Ranking 4 shapes of H₇⁶⁺

Shape I: Sites 1–7 are fixed in the xy plane at (0,0), (1,0), (2,0), (2,1), (2,2), (3,2) and (4,2), in units of 1.1.
Shape II: Sites 1–7 are fixed in the xy plane at (0,0), (1,0), (1,1), (2,1), (3,1), (3,2) and (4,2), in units of 1.1.
Shape III: Sites 1–7 are fixed in the xy plane at (0,0), (0,1), (1,1), (1,2), (2,2), (3,2) and (3,3), in units of 1.1.
Shape IV: Sites 1–7 are fixed in the xy plane at (0,0), (0,1), (1,0), (1,1), (1,2), (2,1) and (3,1), in units of 1.1.
Each site holds a proton. An electron in ℝ³ has H = −½Δ − Σ Zᵢ/rᵢ in atomic units, Zᵢ being the 7 charges and rᵢ its distances to them. How do I, II, III and IV rank by the ground energy E, and by E + U with the nuclear repulsion U?

Bounds are rounded outwards (lower ones down, upper ones up). Differences and the percentage come from the printed bounds.

First, each one's point group, its repulsion, and the upper bound from an atomic orbital exp(−Zᵢrᵢ) on the best site:
I (C₂h): U = 6/1.1 + 2/√2.42 + 3/2.2 + 4/√6.05 + 3/√9.68 + 2/√15.73 + 1/√24.2 is in [11.401850, 11.401851]. Site 4 feels the potential 2/1.1 + 2/1.56 + 2/2.46 ≈ 3.91, and gives E ≤ −3.82.
II (C₂h): U = 6/1.1 + 4/√2.42 + 1/2.2 + 4/√6.05 + 1/√9.68 + 2/√12.1 + 2/√15.73 + 1/√24.2 is in [11.710543, 11.710544]. Site 4 is as in I.
III (Cs): U = 6/1.1 + 4/√2.42 + 1/2.2 + 4/√6.05 + 2/√9.68 + 1/√12.1 + 2/√15.73 + 1/√21.78 is in [11.755471, 11.755472]. Site 3 feels the potential 2/1.1 + 2/1.56 + 1/2.46 + 1/3.11 ≈ 3.83, and gives E ≤ −3.74.
IV (Cs): U = 7/1.1 + 5/√2.42 + 3/2.2 + 4/√6.05 + 1/3.3 + 1/√12.1 is in [13.158135, 13.158136]. Site 4 feels the potential 4/1.1 + 1/1.56 + 1/2.2 ≈ 4.73, and gives E ≤ −4.29.

By Lieb's monotonicity theorem, E can't fall if none of the 21 distances shrinks. No matching of equal nuclei does that for any two of I, II, III and IV.

Write E = −k²/2. Relative to −½Δ + k²/2, each k/rᵢ has the eigenvalue 1/n on the nth shell of Sturmians (hydrogen orbitals with exponent k) about its site. Raising these to 1/(N+1) past shell N can only strengthen the attraction, and dropping them only weaken it, so finite matrices enclose E (Birman–Schwinger). The table has these enclosures, and how many of the 6 pairs they order.
N | I | II | III | IV | by E | by E+U | time
2 | [−5.35, −2.77] | [−5.39, −2.84] | [−5.41, −2.87] | [−5.65, −3.39] | 0 | 0 | 50 ms
4 | [−4.42, −3.87] | [−4.48, −3.91] | [−4.51, −3.95] | [−5.03, −4.69] | 3 | 3 | 80 ms
6 | [−4.325, −4.227] | [−4.38, −4.25] | [−4.42, −4.30] | [−4.977, −4.925] | 3 | 5 | 0.2 s
9 | [−4.309, −4.290] | [−4.352, −4.330] | [−4.394, −4.374] | [−4.968, −4.956] | 6 | 5 | 1.7 s

N = 9 leaves open II/III in E + U. The ground state is invariant under its point group, and the same shells give a floor ρ under the second invariant level. So an invariant Gaussian trial function with variance σ² has Temple's E ≥ ⟨H⟩ − σ²/(ρ − ⟨H⟩).
II: 296 functions (13 s) give E ≤ ⟨H⟩ ≤ −4.3453276 and σ² ≤ 6.05×10⁻⁵; with ρ = −3.14, E(II) ≥ −4.3453276 − 6.05×10⁻⁵/1.2053276 ≥ −4.345378.
III: 574 functions (25 s) give E ≤ ⟨H⟩ ≤ −4.387846 and σ² ≤ 7.10×10⁻⁵; with ρ = −3.81, E(III) ≥ −4.387846 − 7.10×10⁻⁵/0.577846 ≥ −4.38797.

With the best bounds above, the differences in E are III − IV in [0.568, 0.581], II − III in [0.04246, 0.04265] and I − II in [0.036, 0.056]. So IV < III < II < I. The widest enclosure is 2.9% of the least difference between IV and I, 0.647. The single orbitals wrongly put I below III and II below III. The differences in E + U are II − I in [0.253, 0.273], III − II in [0.00228, 0.00247] and IV − III in [0.822, 0.835]. So I < II < III < IV.